An electron in an island with two mirror planes and 10 facets

In nm, the crystal is cut out by z ≥ 0, y ≤ 3, z ≤ 4, x + y ≤ 4 and y + z ≤ 6, with their images under sign changes of x and y. Bound the lowest eigenvalue λ of the continuum −∇² with hard walls, and the confinement energy 38.1λ/m meV for an effective mass of m = 0.25 electron masses.

Bounds are rounded outwards (lower ones down, upper ones up). Gaps, percentages and energies in meV come from the printed bounds.

facet | copies | corners | area | distance from (0, 0, 2) | copies×area/distance
z = 0 | 1 | (−1, −3, 0), (1, −3, 0), (4, 0, 0), (1, 3, 0), (−1, 3, 0), (−4, 0, 0) | 30 | 2 | 15
y = 3 | 2 | (−1, 3, 0), (−1, 3, 3), (1, 3, 3), (1, 3, 0) | 6 | 3 | 4
z = 4 | 1 | (−2, −2, 4), (2, −2, 4), (4, 0, 4), (2, 2, 4), (−2, 2, 4), (−4, 0, 4) | 24 | 2 | 12
x + y = 4 | 4 | (4, 0, 0), (1, 3, 0), (1, 3, 3), (2, 2, 4), (4, 0, 4) | 23√2/2 | 2√2 | 23
y + z = 6 | 2 | (−1, 3, 3), (−2, 2, 4), (2, 2, 4), (1, 3, 3) | 3√2 | 2√2 | 3

The volume is 20 + 12 + 16 + 184/3 + 8 = 352/3, and a ball of that volume has a lower level (Faber–Krahn), so λ ≥ 1.070. A trial state that is constant on scaled copies of the surface gives λ ≤ π²Σ(area/distance)/(3×volume) ≈ π²×57.000/(3×117.33), at most 1.599.

The section at height z has the area S = 30 for 0 ≤ z ≤ 3 and 24 + 8z − 2z² for 3 ≤ z ≤ 4. By Faber–Krahn in the plane it costs at least V = (2.4048255…)²π/S, so the lowest level of −f″ + Vf is a lower bound. With each slab's least V, integrate −f″ + Vf = 1.22f downwards from f(4) = 0:

down to z | largest S | V ≥ | −f′/f
3.75 | 25.88 | 0.702 | 3.96
3.5 | 27.50 | 0.660 | 1.91
3.25 | 28.88 | 0.629 | 1.19
3 | 30.00 | 0.605 | 0.792
2.75 | 30.00 | 0.605 | 0.530
2.5 | 30.00 | 0.605 | 0.330
2.25 | 30.00 | 0.605 | 0.161
2 | 30.00 | 0.605 | 0.0047
1.75 | 30.00 | 0.605 | −0.151
1.5 | 30.00 | 0.605 | −0.319
1.25 | 30.00 | 0.605 | −0.516
1 | 30.00 | 0.605 | −0.773
0.75 | 30.00 | 0.605 | −1.16
0.5 | 30.00 | 0.605 | −1.85
0.25 | 30.00 | 0.605 | −3.78
0 | 30.00 | 0.605 | −94

With no node, λ ≥ 1.22. Among states even under x → −x and y → −y, Liu's Crouzeix–Raviart bound (10218 faces) puts the first two levels above 1.15 and 2.55. Given the second, Lehmann–Goerisch turns each Ritz upper bound into a lower one, here with polynomials on 62 tetrahedra:

degree | functions | lower | upper | gap/upper | time
2 | 76 | 1.234 | 1.289 | 4.3% | 20 ms
3 | 263 | 1.2595 | 1.2612 | 0.13% | 40 ms
4 | 632 | 1.26025 | 1.26047 | 0.017% | 0.1 s
6 | 2164 | 1.260360 | 1.260383 | 0.0018% | 0.4 s

With 1.260360 ≤ λ ≤ 1.260383, the energy is 192.078 to 192.083 meV, of which Faber–Krahn proves 85% and the slices 97%. The lowest level that is odd under x → −x lies in [2.16119, 2.16151], by the same method, so it is 137.28 to 137.34 meV higher. The lowest level that is odd under y → −y lies in [2.3114, 2.3139], by the same method, so it is 160.17 to 160.56 meV higher.